Ising dimerized zigzag chain, with J₁, J₂, J₃, J₄ and h

Each cell of an infinite dimerized zigzag chain has spins a and b, each ±1. A prime marks a spin of the previous cell, and a double prime one of the cell before that. The energy is the sum over cells of w = J₁ab + J₂ab′ + J₃(aa′ + bb′) + J₄ab″ − h(a + b). Bound the least energy per cell, E₀, over all sequences, for (J₁, J₂, J₃, J₄, h) = (−3, 1, −1, 2, 1), (5, 5, 2, −3, 8) and (3, 1, 3, −3, 1).

Write a cell (a, b) as U = ++, X = +−, Y = −+ or D = −−. A sequence is a walk v → v′ on 16 states, the last two cells, and w(x) is the cost of appending x. For any function u, u(v′) − u(v) telescopes, so E₀ ≥ min [w + u(v′) − u(v)] over all steps. Any cycle's mean cost is an upper bound, and the best u reaches the minimum mean cycle.

For (−3, 1, −1, 2, 1), no step is cheaper than appending U to XU, so E₀ ≥ −3 + 1 − 2 − 2 − 2 = −8. Let fₖ(v) = min [w + fₖ₋₁(v′)], with f₀ = 0, be the least cost of k steps from v.

v | w(U) | w(X) | w(Y) | w(D) | f₁ | f₂ | f₃ | f₄
UU | −4 | 6 | 0 | −2 | −4 | −8 | −12 | −20
UX | −4 | 2 | 4 | −2 | −4 | −12 | −16 | −20
UY | −2 | 8 | −2 | −4 | −4 | −8 | −14 | −22
UD | −2 | 4 | 2 | −4 | −4 | −10 | −18 | −22
XU | −8 | 2 | 4 | 2 | −8 | −12 | −16 | −20
XX | −8 | −2 | 8 | 2 | −8 | −16 | −20 | −24
XY | −6 | 4 | 2 | 0 | −6 | −10 | −14 | −18
XD | −6 | 0 | 6 | 0 | −6 | −14 | −18 | −22
YU | −4 | 6 | 0 | −2 | −4 | −8 | −12 | −20
YX | −4 | 2 | 4 | −2 | −4 | −12 | −16 | −20
YY | −2 | 8 | −2 | −4 | −4 | −8 | −14 | −22
YD | −2 | 4 | 2 | −4 | −4 | −10 | −18 | −22
DU | −8 | 2 | 4 | 2 | −8 | −12 | −16 | −20
DX | −8 | −2 | 8 | 2 | −8 | −16 | −20 | −24
DY | −6 | 4 | 2 | 0 | −6 | −10 | −14 | −18
DD | −6 | 0 | 6 | 0 | −6 | −14 | −18 | −22

Cutting the walk into free pieces of k steps gives E₀ ≥ min fₖ/k = −8, −8, −20/3, −6. Karp's algorithm finds the cycle (UUDD), which gives E₀ ≤ −5, leaving gaps of 30%, 30%, 17%, 10%. Gaps are relative to the full range of the energy per cell, from the minimum to the maximum mean cycle, 10. Take u = min [fₖ + 5k] over k = 0 to 4. Then no excess Δ = w + u(v′) − u(v) + 5 is negative:

v | u | Δ(U) | Δ(X) | Δ(Y) | Δ(D)
UU | 0 | 1 | 9 | 3 | 0
UX | −2 | 0 | 3 | 10 | 1
UY | −2 | 5 | 13 | 3 | 0
UD | −3 | 3 | 6 | 9 | 0
XU | −3 | 0 | 8 | 10 | 7
XX | −6 | 0 | 3 | 18 | 9
XY | −1 | 0 | 8 | 6 | 3
XD | −4 | 0 | 3 | 14 | 5
YU | 0 | 1 | 9 | 3 | 0
YX | −2 | 0 | 3 | 10 | 1
YY | −2 | 5 | 13 | 3 | 0
YD | −3 | 3 | 6 | 9 | 0
DU | −3 | 0 | 8 | 10 | 7
DX | −6 | 0 | 3 | 18 | 9
DY | −1 | 0 | 8 | 6 | 3
DD | −4 | 0 | 3 | 14 | 5

Δ vanishes along DD → DU → UU → UD → DD, which repeats (UUDD), so E₀ = J₁ − J₄ = −5. No other cycle ties. A cheapest fault, …(UUDD) UUUDD (UUDD)…, pays 1 on UU → UU. Now vary J₃ alone. As E₀ is concave, certificates at the crossings and limits (not shown) prove the whole table.

a ground state | E₀ | range
(U) | 2J₃ − 2 | J₃ ≤ −3/2
(UUDD) | −5 | −3/2 ≤ J₃ ≤ 1/2
(UUD) | (−14 − 2J₃)/3 | 1/2 ≤ J₃ ≤ 2
(UD) | −2 − 2J₃ | J₃ ≥ 2

For (5, 5, 2, −3, 8), no step is cheaper than appending U to UD, so E₀ ≥ 5 − 5 − 4 − 3 − 16 = −23.

v | w(U) | w(X) | w(Y) | w(D) | f₁ | f₂ | f₃ | f₄
UU | −5 | −3 | −7 | 15 | −7 | −22 | −35 | −46
UX | −19 | −9 | −1 | 29 | −19 | −32 | −41 | −58
UY | −9 | −7 | −3 | 19 | −9 | −26 | −39 | −48
UD | −23 | −13 | 3 | 33 | −23 | −36 | −45 | −62
XU | 1 | 3 | −13 | 9 | −13 | −22 | −39 | −52
XX | −13 | −3 | −7 | 23 | −13 | −26 | −35 | −52
XY | −3 | −1 | −9 | 13 | −9 | −20 | −35 | −48
XD | −17 | −7 | −3 | 27 | −17 | −30 | −39 | −56
YU | −5 | −3 | −7 | 15 | −7 | −22 | −35 | −46
YX | −19 | −9 | −1 | 29 | −19 | −32 | −41 | −58
YY | −9 | −7 | −3 | 19 | −9 | −26 | −39 | −48
YD | −23 | −13 | 3 | 33 | −23 | −36 | −45 | −62
DU | 1 | 3 | −13 | 9 | −13 | −22 | −39 | −52
DX | −13 | −3 | −7 | 23 | −13 | −26 | −35 | −52
DY | −3 | −1 | −9 | 13 | −9 | −20 | −35 | −48
DD | −17 | −7 | −3 | 27 | −17 | −30 | −39 | −56

So E₀ ≥ min fₖ/k = −23, −18, −15, −31/2. Karp's algorithm finds the cycle (UYX), which gives E₀ ≤ −13, leaving gaps of 25%, 13%, 5.0%, 6.3%. Gaps are relative to the full range, 40. Take u = min [fₖ + 13k] over k = 0 to 4. Then no excess Δ = w + u(v′) − u(v) + 13 is negative:

v | u | Δ(U) | Δ(X) | Δ(Y) | Δ(D)
UU | 0 | 8 | 4 | 6 | 18
UX | −6 | 0 | 10 | 18 | 44
UY | 0 | 4 | 0 | 10 | 22
UD | −10 | 0 | 10 | 26 | 52
XU | 0 | 14 | 10 | 0 | 12
XX | 0 | 0 | 10 | 6 | 32
XY | 0 | 10 | 6 | 4 | 16
XD | −4 | 0 | 10 | 14 | 40
YU | 0 | 8 | 4 | 6 | 18
YX | −6 | 0 | 10 | 18 | 44
YY | 0 | 4 | 0 | 10 | 22
YD | −10 | 0 | 10 | 26 | 52
DU | 0 | 14 | 10 | 0 | 12
DX | 0 | 0 | 10 | 6 | 32
DY | 0 | 10 | 6 | 4 | 16
DD | −4 | 0 | 10 | 14 | 40

Δ vanishes along YX → XU → UY → YX, which repeats (UYX), so E₀ = (3J₄ − J₁ − J₂ − 2J₃ − 2h)/3 = −13. No other cycle ties. A cheapest fault, …(UYX) UYUXUYX (UYX)…, pays 4 on UY → YU and 4 on YU → UX, or 8 in all. Now vary h ≥ 0 alone.

a ground state | E₀ | range
(XXYY) | −8 | 0 ≤ h ≤ 1/2
(UYX) | (−23 − 2h)/3 | 1/2 ≤ h ≤ 14
(U) | 11 − 2h | h ≥ 14

For (3, 1, 3, −3, 1), no step is cheaper than appending X to UY, so E₀ ≥ −3 + 1 − 6 − 3 = −11.

v | w(U) | w(X) | w(Y) | w(D) | f₁ | f₂ | f₃ | f₄
UU | 5 | −5 | −1 | 1 | −5 | −12 | −17 | −26
UX | −3 | −1 | −5 | 9 | −5 | −12 | −21 | −26
UY | −1 | −11 | 5 | 7 | −11 | −16 | −23 | −32
UD | −9 | −7 | 1 | 15 | −9 | −18 | −27 | −32
XU | 11 | 1 | −7 | −5 | −7 | −18 | −23 | −32
XX | 3 | 5 | −11 | 3 | −11 | −16 | −23 | −28
XY | 5 | −5 | −1 | 1 | −5 | −12 | −17 | −26
XD | −3 | −1 | −5 | 9 | −5 | −12 | −21 | −26
YU | 5 | −5 | −1 | 1 | −5 | −12 | −17 | −26
YX | −3 | −1 | −5 | 9 | −5 | −12 | −21 | −26
YY | −1 | −11 | 5 | 7 | −11 | −16 | −23 | −32
YD | −9 | −7 | 1 | 15 | −9 | −18 | −27 | −32
DU | 11 | 1 | −7 | −5 | −7 | −18 | −23 | −32
DX | 3 | 5 | −11 | 3 | −11 | −16 | −23 | −28
DY | 5 | −5 | −1 | 1 | −5 | −12 | −17 | −26
DD | −3 | −1 | −5 | 9 | −5 | −12 | −21 | −26

So E₀ ≥ min fₖ/k = −11, −9, −9, −8. Karp's algorithm finds the cycle (UD), which gives E₀ ≤ −7, leaving gaps of 25%, 13%, 13%, 6.3%. Gaps are relative to the full range, 16. Take u = min [fₖ + 7k] over k = 0 to 4. Then no excess Δ = w + u(v′) − u(v) + 7 is negative:

v | u | Δ(U) | Δ(X) | Δ(Y) | Δ(D)
UU | 0 | 12 | 2 | 2 | 2
UX | 0 | 0 | 2 | 2 | 16
UY | −4 | 10 | 0 | 12 | 12
UD | −6 | 0 | 2 | 14 | 28
XU | −4 | 22 | 12 | 0 | 0
XX | −4 | 10 | 12 | 0 | 14
XY | 0 | 12 | 2 | 2 | 2
XD | 0 | 0 | 2 | 2 | 16
YU | 0 | 12 | 2 | 2 | 2
YX | 0 | 0 | 2 | 2 | 16
YY | −4 | 10 | 0 | 12 | 12
YD | −6 | 0 | 2 | 14 | 28
DU | −4 | 22 | 12 | 0 | 0
DX | −4 | 10 | 12 | 0 | 14
DY | 0 | 12 | 2 | 2 | 2
DD | 0 | 0 | 2 | 2 | 16

Δ vanishes along UD → DU → UD, which repeats (UD), so E₀ = J₁ − J₂ − 2J₃ + J₄ = −7. Other cycles, such as (UYX) and (UYXUD), have no excess either. In all, 7 steps on 5 states lie on such cycles. The largest eigenvalue of their adjacency matrix is the root 1.3247 of x³ − x − 1, whose logarithm, 0.281, is the residual entropy per cell. Now vary h ≥ 0 alone.

a ground state | E₀ | range
(UD) | −7 | 0 ≤ h ≤ 1
(UYX) | (−19 − 2h)/3 | 1 ≤ h ≤ 10
(U) | 7 − 2h | h ≥ 10